Counting the levels of LiH³⁺ under −0.5 at R = 3

An electron in ℝ³ has H = −½Δ − 3/r_A − 1/r_B in atomic units, with A and B fixed 3 apart. How many states, not counting spin, lie below E = −0.5?

Intervals for energies are rounded outwards (lower ends down, upper ends up). The percentage comes from the printed numbers.

The united atom, of charge 4, has n < 4 there, or 1 + 4 + 9 = 14 states. The classical phase space holds 19.7. None of this is a proof.

With ξ = (r_A+r_B)/3, η = (r_B−r_A)/3 and axial angular momentum ±m, 2r_Ar_B(H + 0.5) splits into
X = −∂(ξ²−1)∂ + m²/(ξ²−1) + 2.25(ξ²−1) − 12ξ and Y = −∂(1−η²)∂ + m²/(1−η²) + 2.25(1−η²) − 6η.
Its positive prefactor keeps the number of negative directions, so each pair of eigenvalues with αᵢ + βⱼ < 0 is one level under −0.5, whose united-atom name has l = j+m and n = i+l+1. On Laguerre and Legendre series X and Y are diagonal plus squares. Dropping all squares gives αᵢ ≥ 3(2i+m+1) − m²/4 − 24 and βⱼ ≥ l(l+1) − 6. Keeping the squares among the first N and L coefficients raises these floors, and setting the other coefficients to zero gives ceilings. That brackets the number of levels at each m:
N | L | m=0 | m=1 | m=2 | m≥3 | states | time
0 | 0 | 0–19 | 0–12 | 0–6 | 0–3 | 0–61 | 1 ms
2 | 3 | 5–16 | 3–8 | 1–2 | 0 | 13–36 | 4 ms
3 | 5 | 8–9 | 4 | 1 | 0 | 18–19 | 5 ms
4 | 7 | 8 | 4 | 1 | 0 | 18 | 6 ms

Here are the eigenvalues, each certified to a unit in its last place, and the last β with which each α has a negative sum. All of them grow with m, so the first empty m ends the list.
m = 0: α = −14.8, −9.5, −2.6, 6.9, …; β = −2.2, 4.2, 7.9, 13.5, 21.3, …. −14.8 pairs up to 13.5 (1sσ to 4fσ); −9.5 pairs up to 7.9 (2sσ to 4dσ); −2.6 pairs up to −2.2 (3sσ).
m = 1: α = −14.2, −7.2, 1.4, …; β = 2.0, 7.7, 13.5, 21.4, …. −14.2 pairs up to 13.5 (2pπ to 4fπ); −7.2 pairs up to 2.0 (3pπ).
m = 2: α = −13.2, −4.8, …; β = 7.0, 13.5, …. −13.2 pairs up to 7.0 (3dδ).
m = 3: α = −12.0, …; β = 13.5, …. No sum is negative.
That makes exactly 8 + 2×(4 + 1) = 18 states.

Compared with the united atom, 4fπ, 4dσ and 4fσ have sunk below −0.5. As 18 > 14, merging the nuclei, which does bound the ground state from below, fails for excited ones. The last level in is 4fπ, in [−0.5274, −0.5273], and the first out is 4fδ, in [−0.4913, −0.4912]. Phase space was 9.4% too high.

At R = 6, X's last terms become 9(ξ²−1) − 24ξ, and Y's 9(1−η²) − 12η.
m = 0: α = −22.1, −13.2, −0.3, 15.6, …; β = −5.1, 7.1, 13.5, 17.8, 25.4, …. −22.1 pairs up to 17.8 (1sσ to 4fσ); −13.2 pairs up to 7.1 (2sσ, 3pσ); −0.3 pairs up to −5.1 (3sσ).
m = 1: α = −19.1, −7.7, 6.8, …; β = 2.0, 12.2, 18.2, 25.5, …. −19.1 pairs up to 18.2 (2pπ to 4fπ); −7.7 pairs up to 2.0 (3pπ).
m = 2: α = −15.7, −2.3, …; β = 9.4, 18.3, …. −15.7 pairs up to 9.4 (3dδ).
m = 3: α = −12.0, …; β = 17.4, …. No sum is negative.
That makes exactly 7 + 2×(4 + 1) = 17 states. From R = 3, the list loses 4dσ.

At R = 12, X's last terms become 36(ξ²−1) − 48ξ, and Y's 36(1−η²) − 24η.
m = 0: α = −39.4, −19.2, 5.3, 33.3, …; β = −11.0, 13.0, 32.0, 32.7, 43.3, …. −39.4 pairs up to 32.7 (1sσ to 4fσ); −19.2 pairs up to 13.0 (2sσ, 3pσ); 5.3 pairs up to −11.0 (3sσ).
m = 1: α = −30.5, −7.9, 18.5, …; β = 2.0, 24.0, 38.8, …. −30.5 pairs up to 24.0 (2pπ, 3dπ); −7.9 pairs up to 2.0 (3pπ).
m = 2: α = −21.4, 3.4, …; β = 15.2, 34.9, …. −21.4 pairs up to 15.2 (3dδ).
m = 3: α = −12.0, …; β = 28.5, …. No sum is negative.
That makes exactly 7 + 2×(3 + 1) = 15 states. From R = 3, the list loses 4fπ and 4dσ.